A Landau-level droplet of six spin-polarized fermions at L = 28 with second-level Coulomb repulsion: bounds from smaller clusters

Six spin-polarized fermions in the plane are restricted to one Landau level, with orbitals of angular momentum 0, 1, 2, … and total angular momentum L = 28, which leaves 71 states. A pair of relative angular momentum m (odd) has the energy V_m = [(2m − 1)!!/(2m)!!] (8m − 3)(8m − 11)/[16(2m − 1)(2m − 3)], which is 1/r in the n = 1 level, scaled. Bound the least interaction energy E.

Bounds are rounded outwards (lower ones down, upper ones up), the certificate's constant down, and the first term of each S(x) up. Gaps come from the printed numbers.

The energy is Σ V_m n_m, where n_m ≥ 0 is the mean number of pairs with that m, so conditions on the n_m bound it from below. The m of the 15 pairs sum to 6/2 times the part of L that isn't in the centre of mass, so Σ m n_m ≤ 6·28/2 = 84, a mean m ≤ 28/5. The optimum, on the convex hull of V_m, is n₅ = 10.5 and n₇ = 4.5, with V₅ = 1073/4096 and V₇ ≈ 0.2184, so E ≥ 10.5·(1073/4096) + 4.5·0.2184 → 3.73.

The guiding-centre structure factor at wave number √x is a mean square. Averaged over directions, that says S(x) = 3 exp(x/2) + Σ n_m L_m(x) ≥ 0, with Laguerre's L_m. With the first term rounded up, that optimum has S(0.6) ≈ 4.05 + 10.5·(−0.534) + 4.5·(−0.504) ≈ −3.8. Imposing it at 19 points up to x = 5 gives 4.19, at n₁ ≈ 3.52, n₅ ≈ 2.37, n₇ ≈ 6.68 and n₉ ≈ 2.43 (rounded afterwards). The rounded certificate is V_m ≥ 0.4439 − 0.0235 m + 0.121 L_m(0.6) + 0.000108 L_m(4) for m = 1, 3, …, 27, so E ≥ 15·0.4439 − 0.0235·84 − 0.121·4.05 − 0.000108·22.17 ≥ 4.19.

Clusters give another bound. Let e_k(M) be the least energy of k particles with angular momentum M. Any k of the six have the same energy per pair as the whole, and a mean internal M ≤ 28(k − 1)/5, so the lower convex hull of e_k over all M ≤ 28 bounds that energy. Only M near the mean are listed, but the hull also takes in the others, bounded by diagonalization or by the hull for k − 1.
k = 3, mean M ≤ 56/5: for M = 7 to 16, e₃ ≥ 1.0704, 0.9849, 0.8801, 0.8801, 0.8495, 0.7437, 0.7437, 0.7316, 0.6518, 0.6518. The hull rests on M = 9 and 12, so E ≥ (15/3)·[(4/15)·0.8801 + (11/15)·0.7437] ≥ 3.90.
k = 4, mean M ≤ 84/5: for M = 12 to 21, e₄ ≥ 1.9828, 1.8956, 1.8069, 1.8069, 1.7238, 1.6782, 1.5858, 1.5858, 1.5417, 1.5102. The hull rests on M = 14 and 18, so E ≥ (15/6)·[(3/10)·1.8069 + (7/10)·1.5858] ≥ 4.13.
k = 5, mean M ≤ 112/5: for M = 18 to 27, e₅ ≥ 3.1712, 3.0861, 2.9936, 2.9936, 2.9096, 2.8179, 2.7761, 2.697, 2.6742, 2.6184. The hull rests on M = 20 and 25, so E ≥ (15/10)·[(13/25)·2.9936 + (12/25)·2.697] ≥ 4.27.

From above, the best single configuration, in the orbitals 2, 3, 4, 5, 6, 8, has n₁, n₃, …, n₁₅ ≈ 3.51, 2.56, 2.78, 2.65, 1.98, 1.10, 0.42, 0 and, from all its unrounded n_m, E ≤ 4.50. Diagonalization gives 3.10, 2.73, 2.76, 2.93, 1.94, 1.08, 0.43, 0.03 and E ≤ 4.42, with one unit of L in the centre of mass.
bound | largest matrix | E ≥ | gap/4.42 | time
pairs | 1 | 3.73 | 16% | –
pairs and S(x) | 1 | 4.19 | 5.2% | 4 ms
k = 3 | 21 | 3.90 | 12% | 10 ms
k = 4 | 84 | 4.13 | 6.6% | 20 ms
k = 5 | 141 | 4.27 | 3.4% | 30 ms

For L = 25 to 30, the best of these methods, rerun at each L, put E in [4.49, 4.60], [4.41, 4.53], [4.34, 4.42], [4.27, 4.42], [4.20, 4.33], [4.13, 4.25].